Bosons in a Landau level at ν = 2 with V₀, V₂, V₄ and V₆ repulsion: bounds in the thermodynamic limit

Bosons are restricted to a Landau level of the infinite plane, at filling ν = 2. Pairs of relative angular momentum m have the energies V₀ = 1, V₂ = 1, V₄ = 1 and V₆ = 1, and the others none. The magnetic length is 1. Bound e, the least energy per particle of a translation-invariant state.

Bounds are rounded outwards (lower ones down, upper ones up). Gaps come from the printed numbers.

Uncorrelated bosons have e₀ = 2ν Σ V_m = 16. A condensate with one vortex per cell has e = ν Σ_G u(G) over the reciprocal lattice, with u = Σ V_m L_m(G²) exp(−G²/2) = (4 − 12 G² + 11 G⁴ − 4 G⁶ + (2/3) G⁸ − (1/20) G¹⁰ + (1/720) G¹²) exp(−G²/2). Averaged over translations, these bound e from above. Each u is taken at the unrounded G, and r collects the further shells and the rounding.
Triangular, G ≈ 0, 2.69, 4.67, 5.39: 2·[4 + 6·0.345 + 6·0.315 + 6·0.0921 + r] ≤ 17.03, with r ≈ −0.002.
Square, G ≈ 0, 2.51, 3.54, 5.01: 2·[4 + 4·0.239 + 4·0.146 + 4·0.202 + r] ≤ 13.52, with r ≈ 0.41.
Rectangular of aspect 5 (the best of 32 further shapes), G ≈ 0, 1.12, 2.24, 3.36: 2·[4 + 2·(−0.0723) + 2·0.0931 + 2·0.178 + r] ≤ 11.02, with r ≈ 1.11.

The pair projector on m has the Fourier transform 4π L_m(q²) exp(−q²/2), with Laguerre's L_m. A positive-definite interaction costs at least its Hartree energy less its self-energy, which for that projector is ν − (−1)^m per particle. Pairs with odd m don't occur, so their energies can be changed freely, and the others can be lowered. So use any pair energies w_m with w_m ≤ V_m for even m and P(x) = Σ w_m L_m(x) ≥ 0 for x = q² ≥ 0. Then e ≥ Σ_even w_m + 3 Σ_odd w_m.
With w₀, …, w₃ = 1, 0.38, 0.45, 0, Σ w_m L_m(x) = 1.83 − 1.28 x + 0.45 x²/2!. An exact root count shows P ≥ 0, with a local minimum of 0.0096 at q ≈ 1.69. So e ≥ 1·1.45 + 3·0.38 ≥ 2.59.
With w₀, …, w₉ = 1, 0.535, 0.626, 0.326, 0.355, 0.243, 0.297, 0.127, 0, −0.014, Σ w_m L_m(x) = 3.495 − 7.945 x + 12.782 x²/2! − 13.385 x³/3! + 8.706 x⁴/4! − 2.928 x⁵/5! + 0.01 x⁶/6! + 0.377 x⁷/7! − 0.126 x⁸/8! + 0.014 x⁹/9!. An exact root count shows P ≥ 0, with local minima of 0.00091 at q ≈ 1.09, 0.0058 at q ≈ 2.15, 0.16 at q ≈ 3.55 and 969 at q ≈ 5.58. So e ≥ 1·2.278 + 3·1.217 ≥ 5.92.

The table gives the best such bound, with w_m to six places, as more m are used, so its rows are separate certificates that can beat the more coarsely rounded working above. It also describes the dual optimum (uncertified): the rings where P = 0, which carry all its structure factor, and its pairs per particle in each channel, which would be 4 without correlations.
m ≤ | e ≥ | gap | first rings, q | pairs, m = 0, 2, … | time
1 | 1.00 | 201% | – | 1.00 | 80 ms
3 | 2.60 | 169% | 1.69 | 2.61, 0 | 0.3 s
5 | 4.06 | 140% | 1.32, 2.83 | 4.07, 0, 0 | 0.3 s
7 | 5.45 | 112% | 1.14, 2.28, 3.78 | 5.46, 0, 0, 0 | 0.3 s
9 | 5.94 | 102% | 1.09, 2.15, 3.55 | 5.94, 0, 0, 0 | 0.3 s
13 | 5.96 | 102% | 1.09, 2.15, 3.54 | 5.96, 0, 0, 0 | 0.4 s
21 | 5.97 | 101% | 1.09, 2.15, 3.53 | 5.97, 0, 0, 0 | 0.6 s
33 | 5.97 | 101% | 1.09, 2.14, 3.53 | 5.98, 0, 0, 0 | 1 s
So 5.97 ≤ e ≤ 11.02, with the lower bound from the row m ≤ 21, whose own certificate isn't printed. Gaps are shares of e₀ − 11.02 = 4.98, and include the trial state's error.

Other fillings, with m ≤ 21:
ν | e ≥ | e ≤ | best state tried
2/3 | 1.40 | 3.68 | rectangular of aspect 5
3/2 | 4.22 | 8.27 | rectangular of aspect 5
3 | 9.51 | 16.53 | rectangular of aspect 5
6 | 20.41 | 33.05 | rectangular of aspect 5
20 | 74.75 | 110.17 | rectangular of aspect 5